9 repelling beads joined by 11 springs

Classical beads a to i move in three dimensions. Each of the springs ab, ai, bc, bh, bi, cd, de, ef, eg, eh, fg has the energy r²/2, and each of the 36 pairs of beads adds 1/r³, r being their distance. Springs can cross. Enclose the lowest energy E₀.

Bounds are rounded outwards (lower ones down, upper ones up), the best c down, and energies in other dimensions up. Unless stated otherwise, gaps come from the printed bounds.

For any w > 0, 1/r³ ≥ m(w) − wr²/2 with m = (5/2)(w/3)^(3/5), and equality at w = 3/r⁵. Giving each pair a weight w leaves Σ m(w) plus a quadratic form in the positions, with the matrix Ω = L − L(w), where L is the springs' graph Laplacian and L(w) that of the weights. So Ω ⪰ 0 proves E₀ ≥ Σ m(w).

Equal weights. The degrees are 2, 4, 2, 2, 4, 2, 2, 2, 2, and det(λ − L) = λ(λ − 1)(λ − 3)²(λ − 5)(λ² − 3λ + 1)(λ² − 7λ + 9). Its lowest nonzero root, 0.382, must cover the eigenvalue 9w of L(w), so w = 0.04244 (rounded down) and E₀ ≥ 6.99.

Paths. There are 11, 13, 8, 4 pairs at graph distances D = 1, 2, 3, 4. Try w = c/D⁵. By Cauchy–Schwarz a pair's r² is at most D times the sum of r² along a shortest path, so it loads each spring there by c/D⁴, shared equally among such paths. The loads, divided by c, are
bh eh: 1 + 4/16 + 4/81 + 4/256 = 1.315
bc de: 1 + 4/16 + 2/81 = 1.2747
cd: 1 + 2/16 + 4/81 = 1.1744
ab bi ef eg: 1 + 2/16 + 2/81 + 2/256 = 1.1575
ai fg: 1
Loads up to 1 keep Ω ⪰ 0, so c ≈ 0.7605. The unrounded c gives m ≈ 1.0973, 0.1372, 0.0406, 0.0171 and E₀ ≥ 14.24. Testing Ω directly allows c = 0.8298, for 15.01.

Free weights. E is convex in the Gram matrix of the beads, so its minimum in 8 dimensions is easy to find, and its unrounded distances give the best w, here rounded down.
pairs | D | r | w | m | r in 3D
ab bi ef eg | 1 | 1.298 | 0.813 | 1.14215 | 1.30
ai fg | 1 | 1.234 | 1.04 | 1.32400 | 1.23
bc de | 1 | 1.352 | 0.665 | 1.01242 | 1.35
bh eh | 1 | 1.361 | 0.642 | 0.99126 | 1.36
cd | 1 | 1.304 | 0.796 | 1.12776 | 1.30
ac ci df dg | 2 | 2.369 | 0.0401 | 0.18774 | 2.37
ah fh gh hi | 2 | 2.399 | 0.0377 | 0.18091 | 2.40
bd ce | 2 | 2.237 | 0.0535 | 0.22319 | 2.24
be | 2 | 2.438 | 0.0348 | 0.17243 | 2.44
ch dh | 2 | 1.945 | 0.107 | 0.33830 | 1.95
ad cf cg di | 3 | 3.409 | 0.00651 | 0.06307 | 3.41
ae bf bg ei | 3 | 3.594 | 0.005 | 0.05383 | 3.59
af ag fi gi | 4 | 4.691 | 0.00132 | 0.02421 | 4.61–4.77
Ω has the diagonal 0.055, 0.969, 0.285, 0.285, 0.969, 0.055, 0.055, 0.351, 0.055, and exact elimination finds only the positive pivots 0.06, 0.333, 0.138, 0.07, 0.04, 0.01, 0.008, 0.001. So E₀ ≥ 15.686. Weights of 14 digits (<0.01 s) give 15.705374, and with the best of 150 descents in 3D,
15.705374 ≤ E₀ ≤ 15.705462.

Relative to the upper bound, the gap is 55% with equal weights, 9.3% with paths, 4.4% with the best c and 0.00056% with free weights. The relaxed optimum spans 4 dimensions (numerically), with Σx² = 25.1, 3.86, 0.762, 0.762 along its principal axes. The trial has Σx² = 25.1, 3.86, 1.52. Of the gap, from unrounded values, under 0.1% is the quadratic form Ω, and the tangents lose over 99.9%, led by the row of af (over 99.9%). The best energies found in 1D (25.6677) and in 2D (15.7571) obey the same bound.